The mixture A₅B₂C in a three-dimensional trap, with Gaussian forces

Five bosons A of mass 4, two bosons B of mass 4 and one particle C of mass 1 move in ℝ³, each with p²/2m + ½mx² (ħ = ω = 1). A pair at distance r has V = exp(−r²/4) for AA, V = −1.5 exp(−r²/4) for AB, V = 2 exp(−r²/4) for AC, V = −exp(−r²/4) for BB and V = −2 exp(−r²/4) for BC. E is the ground-state energy.

Bounds, including those on the pairs' levels, are rounded outwards (lower ones down, upper ones up). The gap and percentages come from the printed numbers.

The total mass is 20 + 8 + 1 = 29. Post's identity makes H − 3/2 a sum of pair terms ½wp² + ½kr² + V, with k = mm′/29 and w = (m + m′)²/(29mm′). Bazley's projection certifies their levels.
pair | number | k | w | √(wk) | first order | level ≥
AA | 10 | 16/29 | 4/29 | 0.27586 | 0.4138 + 0.8381 | 1.2199
AB | 10 | 16/29 | 4/29 | 0.27586 | 0.4138 − 1.2571 | −0.8825
AC | 5 | 4/29 | 25/116 | 0.1724 | 0.2586 + 1.3301 | 0.9886
BB | 1 | 16/29 | 4/29 | 0.27586 | 0.4138 − 0.8381 | −0.4434
BC | 2 | 4/29 | 25/116 | 0.1724 | 0.2586 − 1.3301 | −1.3017
So E ≥ 1.5 + 10 × 1.2199 − 10 × 0.8825 + 5 × 0.9886 − 0.4434 − 2 × 1.3017 = 6.7702.

The internal kinetic energy of A₅ and B₂ can be reshared, since any normalized mix of pᵢ − P/N, pⱼ − P′/N′ and two species' relative momentum is conjugate to r, with P and P′ their total momenta. A share s from N bosons of total mass M gives like pairs w = 4s/M, and n unlike pairs √w = Σ√(s(N − 1)²/Mn) + √((M + M′)²/29MM′n). A gives 0.289 (was 20/29) to AA, 0.694 (was 8/29) to AB and 0.017 (was 1/29) to AC; B gives 0.671 (was 20/29) to AB, 0.227 (was 8/29) to BB and 0.102 (was 1/29) to BC (0.62 s to optimize).
pair | w, rounded down | √(wk) | first order | level ≥
AA | 0.289 × 1/5 ≥ 0.057800 | 0.1786 | 0.2679 + 0.8898 | 1.1301
AB | [√(0.694 × 2/25) + √(0.671 × 1/80) + √(49/2900)]² ≥ 0.20902 | 0.3396 | 0.5094 − 1.2102 | −0.7447
AC | [√(0.017 × 4/25) + √(441/2900)]² ≥ 0.19546 | 0.1642 | 0.2463 + 1.3531 | 0.9810
BB | 0.227 × 1/2 ≥ 0.11350 | 0.25024 | 0.3754 − 0.8512 | −0.4939
BC | [√(0.102 × 1/16) + √(81/464)]² ≥ 0.24766 | 0.1848 | 0.2772 − 1.2966 | −1.2549
Now E ≥ 1.5 + 10 × 1.1301 − 10 × 0.7447 + 5 × 0.9810 − 0.4939 − 2 × 1.2549 = 7.2553.

From above take exp(−½Σar²), with a = 0.4 for AA, 0.78 for AB, −0.026 for AC, 0.73 for BB and 0.28 for BC. A pair has ⟨r²⟩ = (3/2)R and ⟨exp(−r²/4)⟩ = (1 + R/4)^(−3/2), where R is its resistance in a network of conductances a. Modes within A have stiffness 5 × 0.4 + 2 × 0.78 − 1 × 0.026 = 3.534 and within B have stiffness 5 × 0.78 + 2 × 0.73 + 1 × 0.28 = 5.64. Energies are rounded up.
pair | R | (3/4)a(1/m + 1/m′) | (3/4)kR | ⟨V⟩ | all such pairs
AA | 2/3.534 ≈ 0.5659 | 0.1500 | 0.2342 | 0.8200 | 12.0420
AB | (4/5)/3.534 + (1/2)/5.64 + 1/7.631 ≈ 0.4461 | 0.2925 | 0.1846 | −1.2800 | −8.0290
AC | (4/5)/3.534 + 1/0.39249 ≈ 2.7742 | −0.0243 | 0.2870 | 0.9075 | 5.8510
BB | 2/5.64 ≈ 0.3546 | 0.2738 | 0.1468 | −0.8803 | −0.4597
BC | (1/2)/5.64 + 1/0.4278 ≈ 2.4262 | 0.2625 | 0.2510 | −0.9821 | −0.9372
With the centre of mass, E ≤ 9.9671.

So 7.2553 ≤ E ≤ 9.9671. The gap 2.7118 is 9.5% of the trial state's Σ|⟨V⟩| = 28.4, and resharing closed 15% of Post's. Gaussians of the unrounded widths overshoot the reshared levels by totals of 0.0070 for AA, 0.0073 for AB, 1.3317 for AC, 0.0005 for BB and 1.2007 for BC, leaving 0.1646 for the trial state's extra kinetic energy and rounding. Attraction wins, as E is below the free 12.

Changing only AB gives:
V for AB | A's share to AB | Post | reshared | upper
1.5 exp(−r²/4) | 0.136 | 31.443 | 31.705 | 34.039
−0.75 exp(−r²/4) | 0.615 | 13.334 | 13.640 | 16.306
−3 exp(−r²/4) | 0.794 | −6.659 | −5.782 | −3.010